Which solvable potential comes closest to the field of a Gaussian charge?

In the continuum in three dimensions, H = −½∇² + V(r) in atomic units, with V(r) = −erf(0.1r)/r. With n radial nodes, bound the levels (n = 0, ℓ = 0), (n = 0, ℓ = 1), (n = 1, ℓ = 0) and (n = 2, ℓ = 0) by pointwise comparison with solvable potentials. Errors, in brackets, are relative to the binding energy.

Bounds are rounded outwards (lower ones down, upper ones up); bounds on U − W may have an extra margin. Errors and the gap come from the printed numbers.

Let U be V plus the centrifugal term. If U − W ≥ c everywhere, min–max puts each level above c plus W's level, and U − W ≤ c puts it below. Each c is proved in interval arithmetic, for rounded parameters. Only some of the forms tried are listed. On each side the last is the best, leaving aside any that barely improves on a simpler one. Errors are measured from the middle of the node count's interval.

For n = 0, ℓ = 0, U = −erf(0.1r)/r, and a validated node count gives −0.0772558 < E < −0.0772557.
- The Coulomb form, W = ½[s(s − 1)/r² − b/r], has the level ½[−b²/(2n + 2s)²]. With s = 1 and b = 0.312: W = −0.156/r and U − W ≥ −0.07478, tightest at r ≈ 6.4. Adding ½[−(0.312/2)²] ≈ −0.01217 gives E ≥ −0.0870 (13%).
- The Pöschl–Teller form, W = ½[α²s(s − 1)/sinh²(αr) − α²b(b + 1) sech²(αr)], has the level ½[−α²(b − s − 2n)²] if b > s + 2n. With α = 0.068, s = 1 and b = 5.47: W = −0.0818237608 sech²(0.068r) and U − W ≥ −0.0310873, tightest at r ≈ 13. Adding ½[−(0.068·4.47)²] ≈ −0.0461958 gives E ≥ −0.077284 (0.037%).
- From below, the search found no gain from moving s away from 1 in the Coulomb form.
- The oscillator form, W = ½[s(s − 1)/r² + b²r²], has the level ½[b(4n + 2s + 1)]. With s = 1 and b = 0.0227: W = 0.000257645r² and U − W ≤ −0.10925, tightest at r ≈ 8.1. Adding ½[0.0227·3] ≈ 0.03405 gives E ≤ −0.0752 (2.7%).
- Pöschl–Teller, with α = 0.055, s = 1 and b = 8.12: W = −0.11200728 sech²(0.055r) and U − W ≤ 0.000099, tightest at r ≈ 7.4. Adding ½[−(0.055·7.12)²] ≈ −0.076675 gives E ≤ −0.07657 (0.89%).
- From above, the search found no gain from moving s away from 1 in the oscillator form.
The gap is 0.92%. This is how far the two best curves lie from U:
r | 2.1 | 4.3 | 7.5 | 12 | 16
probability inside r | 2% | 15% | 50% | 87% | 98%
Pöschl–Teller, below | 0.00006 | 0.00004 | 0.00002 | 4×10⁻⁶ | 0.00003
Pöschl–Teller, above | 0.00077 | 0.00038 | 7×10⁻⁷ | 0.00142 | 0.00501

For n = 0, ℓ = 1, U = −erf(0.1r)/r + 1/r², and a validated node count gives −0.057520 < E < −0.057519.
- Coulomb, with s = 2 and b = 0.815: W = 1/r² − 0.4075/r and U − W ≥ −0.04355, tightest at r ≈ 9.7. Adding ½[−(0.815/4)²] ≈ −0.02076 gives E ≥ −0.0644 (12%).
- Pöschl–Teller, with α = 0.068, s = 2 and b = 5.45: W = 0.004624/sinh²(0.068r) − 0.08127258 sech²(0.068r) and U − W ≥ −0.0304132, tightest at r ≈ 14. Adding ½[−(0.068·3.45)²] ≈ −0.027519 gives E ≥ −0.05794 (0.73%).
- Kratzer, with s = 3.87 and b = 2.74: W = 5.55345/r² − 1.37/r and U − W ≤ 0.00755, tightest at r ≈ 8.6 and 24. Adding ½[−(2.74/7.74)²] ≈ −0.06266 gives E ≤ −0.0551 (4.2%).
- Pöschl–Teller, with α = 0.052, s = 2 and b = 8.46: W = 0.002704/sinh²(0.052r) − 0.1082027232 sech²(0.052r) and U − W ≤ 0.00014, tightest at r ≈ 11. Adding ½[−(0.052·6.46)²] ≈ −0.05642 gives E ≤ −0.0562 (2.3%).
- The trigonometric Rosen–Morse form, W = ½[s(s − 1)α²/sin²(αr) − bα cot(αr)], has the level ½[−b²/(2n + 2s)² + α²(n + s)²] inside a wall at π/α. With α = 0.075, s = 2.86 and b = 1.23: W = 0.014961375/sin²(0.075r) − 0.046125 cot(0.075r) and U − W ≤ −0.05629, tightest at r ≈ 6.6 and 15. Adding ½[0.2145² − (1.23/5.72)²] ≈ −0.00011 gives E ≤ −0.0564 (1.9%).

For n = 1, ℓ = 0, U = −erf(0.1r)/r, and a validated node count gives −0.044851 < E < −0.044850.
- Coulomb, with s = 1 and b = 0.819: W = −0.4095/r and U − W ≥ −0.04335, tightest at r ≈ 9.8. Adding ½[−(0.819/4)²] ≈ −0.02096 gives E ≥ −0.0644 (44%).
- Pöschl–Teller, with α = 0.067, s = 1 and b = 5.6: W = −0.08295672 sech²(0.067r) and U − W ≥ −0.029899, tightest at r ≈ 0 and 18. Adding ½[−(0.067·2.6)²] ≈ −0.015173 gives E ≥ −0.04508 (0.51%).
- Kratzer, with s = 3.28 and b = 2.47: W = 3.7392/r² − 1.235/r and U − W ≤ 0.0037, tightest at r ≈ 7.4 and 32. Adding ½[−(2.47/8.56)²] ≈ −0.04163 gives E ≤ −0.0379 (15%).
- Trigonometric Rosen–Morse, with α = 0.074, s = 1.86 and b = 0.884: W = 0.0043797048/sin²(0.074r) − 0.032708 cot(0.074r) and U − W ≤ −0.0512, tightest at r ≈ 3.9 and 20. Adding ½[0.21164² − (0.884/5.72)²] ≈ 0.01045 gives E ≤ −0.0407 (9.3%).
- Pöschl–Teller, with α = 0.048, s = 1 and b = 9: W = −0.10368 sech²(0.048r) and U − W ≤ 0.00005, tightest at r ≈ 13 and ∞. Adding ½[−(0.048·6)²] ≈ −0.04147 gives E ≤ −0.0414 (7.7%).

For n = 2, ℓ = 0, U = −erf(0.1r)/r, and a validated node count gives −0.027386 < E < −0.027385.
- Coulomb, with s = 1 and b = 1.36: W = −0.68/r and U − W ≥ −0.01956, tightest at r ≈ 13. Adding ½[−(1.36/6)²] ≈ −0.02569 gives E ≥ −0.0453 (65%).
- Pöschl–Teller, with α = 0.059, s = 0.99 and b = 6.63: W = −0.00001723095/sinh²(0.059r) − 0.08804649945 sech²(0.059r) and U − W ≥ −0.023697, tightest at r ≈ 3.0 and 29. Adding ½[−(0.059·1.64)²] ≈ −0.004681 gives E ≥ −0.02838 (3.6%).
- Oscillator, with s = 1 and b = 0.00595: W = 0.00001770125r² and U − W ≤ −0.04925, tightest at r ≈ 30. Adding ½[0.00595·11] ≈ 0.03273 gives E ≤ −0.0165 (40%).
- Pöschl–Teller, with α = 0.035, s = 1 and b = 10.8: W = −0.078057 sech²(0.035r) and U − W ≤ 0.00003, tightest at r ≈ 22 and ∞. Adding ½[−(0.035·5.8)²] ≈ −0.02060 gives E ≤ −0.0205 (25%).
- Kratzer, with s = 3.16 and b = 2.36: W = 3.4128/r² − 1.18/r and U − W ≤ 0.00238, tightest at r ≈ 6.9 and 38. Adding ½[−(2.36/10.32)²] ≈ −0.02615 gives E ≤ −0.0237 (13%).

By these comparisons, the step from (n = 0, ℓ = 1) up to (n = 1, ℓ = 0) is between 0.0113 and 0.0166, which proves their order.